Ising model on the sawtooth chain: how to share the energy among clusters

The infinite sawtooth chain has sites (0,0) of type A and (1,1) of type B, repeated with period (2,0), with metric R² = x² + y². Each site has a spin σ = ±1, and H = Σ J σᵢσⱼ − Σ h σᵢ, counting each pair once, with couplings labelled by symmetry class.

class | R² | example | pairs per site
1 | 2 | (0,0) to (1,1), A–B | 1
2 | 4 | (0,0) to (2,0), A–A | 1/2
3 | 10 | (0,0) to (3,1), A–B | 1

Bound the ground-state energy per site, E₀, for (J₁, J₂, J₃, h) = (3, 1, −1, 5), (3, −1, −1, 2) and (−10, 2, 11, 9).

With spatial averages M = ⟨σ⟩ and C = ⟨σᵢσⱼ⟩, the energy per site is E = J₁C₁ + (1/2)J₂C₂ + J₃C₃ − (1/2)hM_A − (1/2)hM_B. If a cluster's energy ε averages to E over its symmetry images, then E₀ ≥ min ε. Equal shares divide each coefficient by the number of such terms in the cluster. Optimized shares, from a linear program, move weight between terms that are congruent under the lattice's symmetries. Consistent marginals also allow differences of congruent products that are not in H, which average to zero too. Every bound is checked exactly on all states. The clusters need not be nested, and a site's letter also stands for its value.

sites | cluster | terms in M_A, M_B, C₁, C₂, C₃ | states up to symmetry
4 | a (0,0), b (2,0), c (−1,1), d (3,1) | 2, 2, 2, 1, 2 | 10
5 | a (−2,0), b (0,0), c (2,0), d (−1,1), e (1,1) | 3, 2, 4, 2, 2 | 20
7 | a (−2,0), b (0,0), c (2,0), d (−3,1), e (−1,1), f (1,1), g (3,1) | 3, 4, 6, 2, 4 | 72
9 | a (−4,0), b (−2,0), c (0,0), d (2,0), e (4,0), f (−3,1), g (−1,1), k (1,1), l (3,1) | 5, 4, 8, 4, 6 | 272
11 | a (−4,0), b (−2,0), c (0,0), d (2,0), e (4,0), f (−5,1), g (−3,1), k (−1,1), l (1,1), m (3,1), o (5,1) | 5, 6, 10, 4, 8 | 1056

The 5-site cluster can be checked by hand. The table below lists its states up to symmetry, with their sums of the terms in M_A, M_B, C₁, C₂, C₃, and their energies.
For (3, 1, −1, 5), equal shares for (M_A, M_B, C₁, C₂, C₃) are (−5/6, −5/4, 3/4, 1/4, −1/2), which gives ε₁ ≥ −29/6. Adding (1/4)(ad + ce) − (1/4)(bd + be), which averages to 0, gives ε₁′ ≥ −23/6.
For (3, −1, −1, 2), equal shares are (−1/3, −1/2, 3/4, −1/4, −1/2), which gives ε₂ ≥ −17/6. Adding −(1/6)(ad + ce) + (1/6)(bd + be), which averages to 0, gives ε₂′ ≥ −5/2.
For (−10, 2, 11, 9), equal shares are (−3/2, −9/4, −5/2, 1/2, 11/2), which gives ε₃ ≥ −35/2. Adding −(3/4)(a + c) + (3/2)b + (2/3)(ad + ce) − (2/3)(bd + be), which averages to 0, gives ε₃′ ≥ −44/3.

abcde | sums of its terms | 12ε₁ | 6ε₁′ | 12ε₂ | 6ε₂′ | 4ε₃ | 6ε₃′
+++++ | 3, 2, 4, 2, 2 | −30 | −15 | −6 | −3 | −28 | −42
++++− | 3, 0, 0, 2, 0 | −24 | −12 | −18 | −9 | −14 | −21
+++−− | 3, −2, −4, 2, −2 | −18 | −9 | −30 | −15 | 0 | 0
++−++ | 1, 2, 2, 0, 0 | −22 | −14 | 2 | 3 | −44 | −65
++−+− | 1, 0, 2, 0, −2 | 20 | 13 | 26 | 11 | −70 | −88
++−−+ | 1, 0, −2, 0, 2 | −40 | −23 | −34 | −15 | 58 | 88
++−−− | 1, −2, −2, 0, 0 | 2 | 4 | −10 | −7 | 32 | 65
+−+++ | 1, 2, 0, −2, 2 | −58 | −23 | −22 | −15 | 16 | 22
+−++− | 1, 0, 0, −2, 0 | −16 | −8 | 2 | 1 | −10 | −33
+−+−− | 1, −2, 0, −2, −2 | 26 | 7 | 26 | 17 | −36 | −88
+−−++ | −1, 2, −2, 0, 0 | −38 | −16 | −26 | −15 | 8 | 11
+−−+− | −1, 0, 2, 0, −2 | 40 | 23 | 34 | 15 | −58 | −88
+−−−+ | −1, 0, −2, 0, 2 | −20 | −13 | −26 | −11 | 70 | 88
+−−−− | −1, −2, 2, 0, 0 | 58 | 26 | 34 | 19 | 4 | −11
−+−++ | −1, 2, 0, −2, −2 | −14 | −13 | 10 | 9 | −60 | −88
−+−+− | −1, 0, 0, −2, 0 | 4 | 2 | 10 | 5 | 2 | 21
−+−−− | −1, −2, 0, −2, 2 | 22 | 17 | 10 | 1 | 64 | 130
−−−++ | −3, 2, −4, 2, −2 | −18 | −9 | −30 | −15 | 0 | 0
−−−+− | −3, 0, 0, 2, 0 | 36 | 18 | 6 | 3 | 22 | 33
−−−−− | −3, −2, 4, 2, 2 | 90 | 45 | 42 | 21 | 44 | 66

For (3, 1, −1, 5), take σ = −1 only where x ≡ 0 mod 3 (6-site cell). Its moments (M_A, M_B, C₁, C₂, C₃) are (1/3, 1/3, −1/3, −1/3, 1), so E₀ ≤ −23/6. The table gives a lowest state of each cluster under equal shares, and its lower bounds. Gaps, in brackets, are relative to the ordering energy (a uniformly random configuration’s energy minus this one’s), 23/6. Consistent marginals gain nothing over optimized shares on these clusters. An entry “same” repeats the bound to its left.

sites | lowest state | equal | optimized
4 | +−−+ | −9/2 (17%) | same
5 | +−+++ | −29/6 (26%) | −23/6
7 | ++−+−++ | −49/12 (6.5%) | −23/6
9 | ++−++−++− | −4 (4.3%) | −23/6
11 | ++−+++−++−+ | −59/15 (2.6%) | −23/6

So E₀ = −23/6. On 5 sites equal shares pick +−+++, which, averaged over the cluster's symmetries, gives ⟨bd⟩ = −1 but ⟨ad⟩ = 1, although these are congruent.

For (3, −1, −1, 2), take σ = +1 on type A and σ = −1 on type B. Its moments are (1, −1, −1, 1, −1), so E₀ ≤ −5/2. Gaps, in brackets, are relative to the ordering energy, 5/2. Consistent marginals gain nothing over optimized shares on these clusters.

sites | lowest state | equal | optimized
4 | +−−+ | −7/2 (40%) | same
5 | ++−−+ | −17/6 (13%) | −5/2
7 | ++−+−++ | −17/6 (13%) | −5/2
9 | ++−++−++− | −31/10 (24%) | −5/2
11 | −+++−++−−++ | −17/6 (13%) | −5/2

So E₀ = −5/2.

For (−10, 2, 11, 9), take σ = −1 only where x ≡ 0, 1, 2 mod 6 (6-site cell). Its moments are (−1/3, 1/3, 1/3, −1/3, −1), so E₀ ≤ −44/3. Gaps, in brackets, are relative to the ordering energy, 44/3. Consistent marginals gain nothing over optimized shares on these clusters.

sites | lowest state | equal | optimized
4 | +−+− | −22 (50%) | same
5 | ++−+− | −35/2 (19%) | −44/3
7 | +−++−−+ | −101/6 (15%) | −44/3
9 | ++−+++−−+ | −187/10 (28%) | −44/3
11 | +−−+−++−++− | −161/10 (9.8%) | −44/3

So E₀ = −44/3. On 5 sites equal shares pick ++−+−, which gives ⟨b⟩ = 1 but ⟨a⟩ = 0.

The linear programs for the two largest clusters took 0.1 s on 9 sites and 1 s on 11 sites.